A particle in a convex heptagon

The vertices are A(3, 0), B(4, 0), C(7, 1), D(9, 3), E(6, 5), F(5, 5) and G(0, 1). Bound the lowest eigenvalue λ of the continuum −∇² with hard walls.

Bounds are rounded outwards (lower ones down, upper ones up), and mean energies are rounded up. Gaps and errors come from the printed bounds.

Each side has a linear function d that vanishes on it, and a point's distance from it is d/|∇d|.

side | function | length | value at (5, 2) | length/distance
AB | d₁ = y | 1 | 2 | 1/2
BC | d₂ = 3y + 4 − x | √10 | 5 | 2
CD | d₃ = y + 6 − x | 2√2 | 3 | 4/3
DE | d₄ = 27 − 2x − 3y | √13 | 11 | 13/11
EF | d₅ = 5 − y | 1 | 3 | 1/3
FG | d₆ = 4x + 5 − 5y | √41 | 15 | 41/15
GA | d₇ = x + 3y − 3 | √10 | 8 | 5/4

The area is S = 25, the perimeter P = 21.162, and the last column adds up to Q = 9.3318. As 22d₂ + 7d₄ + 9d₆ = 322, the inradius is R ≤ 322/(22√10 + 7√13 + 9√41) ≤ 2.113. With j = 2.4048255… the first zero of J₀, the classical inequalities for convex regions give:

name | inequality | bound
Hersch | λ ≥ (π/2R)² | 0.5526
Makai | λ ≥ (πP/4S)² | 0.4419
Faber–Krahn | λ ≥ πj²/S | 0.7267
Pólya–Szegő | λ ≤ j²Q/2S | 1.080
Pólya | λ ≤ (πP/2S)² | 1.768

Next, |∇ψ|² = (1/2)(∂xψ − ∂yψ)² + (1/2)(∂xψ + ∂yψ)². The longest chords in these directions are (28/9)×(1, −1) (between C and (35/9, 37/9)) and (9/2)×(1, 1) (between E and (3/2, 1/2)). On a chord t×v, the squared derivative along v costs at least π²/t², so λ ≥ π²(81/1568 + 2/81) ≥ 0.7535.

Barta's bound is the infimum of −∇²φ/φ for a positive φ. With φ = d₁^0.2 d₂^0.6 d₃^0.4 d₄^0.8 d₆^0.9 d₇^0.4 that ratio is

0.16/d₁² + 2.4/d₂² + 0.48/d₃² + 2.08/d₄² + 3.69/d₆² + 2.4/d₇² − 0.72/(d₁d₂) − 0.16/(d₁d₃) + 0.96/(d₁d₄) + 1.8/(d₁d₆) − 0.48/(d₁d₇) − 1.92/(d₂d₃) + 6.72/(d₂d₄) + 20.52/(d₂d₆) − 3.84/(d₂d₇) + 0.64/(d₃d₄) + 6.48/(d₃d₆) − 0.64/(d₃d₇) − 10.08/(d₄d₆) + 7.04/(d₄d₇) + 7.92/(d₆d₇).

Exact Bernstein coefficients on 18 triangles show it to be at least 0.622. At (5.2, 2.3), where d = (2.3, 5.7, 3.1, 9.7, 2.7, 14.3, 9.1), it is 0.6240. This bound is below Faber–Krahn's.

Crouzeix–Raviart elements prove λ₂ ≥ 1.67, so Temple's bound is mean − variance/(1.67 − mean). The trial states are d₁d₂d₃d₄d₅d₆d₇ times a polynomial. The mean energy and variance below belong to the polynomial that is best for Temple, and Rayleigh's upper bound has its own.

degree | terms | mean | variance | Temple | Rayleigh | gap/Rayleigh | time
0 | 1 | 1.254 | 1.51 | no bound | 1.254 | – | 6 ms
1 | 3 | 1.085 | 0.782 | no bound | 1.072 | – | 7 ms
2 | 6 | 1.0149 | 0.6292 | 0.0544 | 0.9757 | 94% | 8 ms
4 | 15 | 0.9786 | 0.4973 | 0.2593 | 0.9269 | 72% | 20 ms
6 | 28 | 0.9606 | 0.4017 | 0.3943 | 0.9141 | 57% | 40 ms
8 | 45 | 0.9496 | 0.3153 | 0.5119 | 0.9099 | 44% | 60 ms

Lehmann–Goerisch with 1156 quintic finite-element functions gives 0.9060709 ≤ λ ≤ 0.9060712. Measured from the latter, Temple's error at degree 8 is about 100 times Rayleigh's. At B, with 161.6°, ψ grows as r^1.11, but these polynomials as r².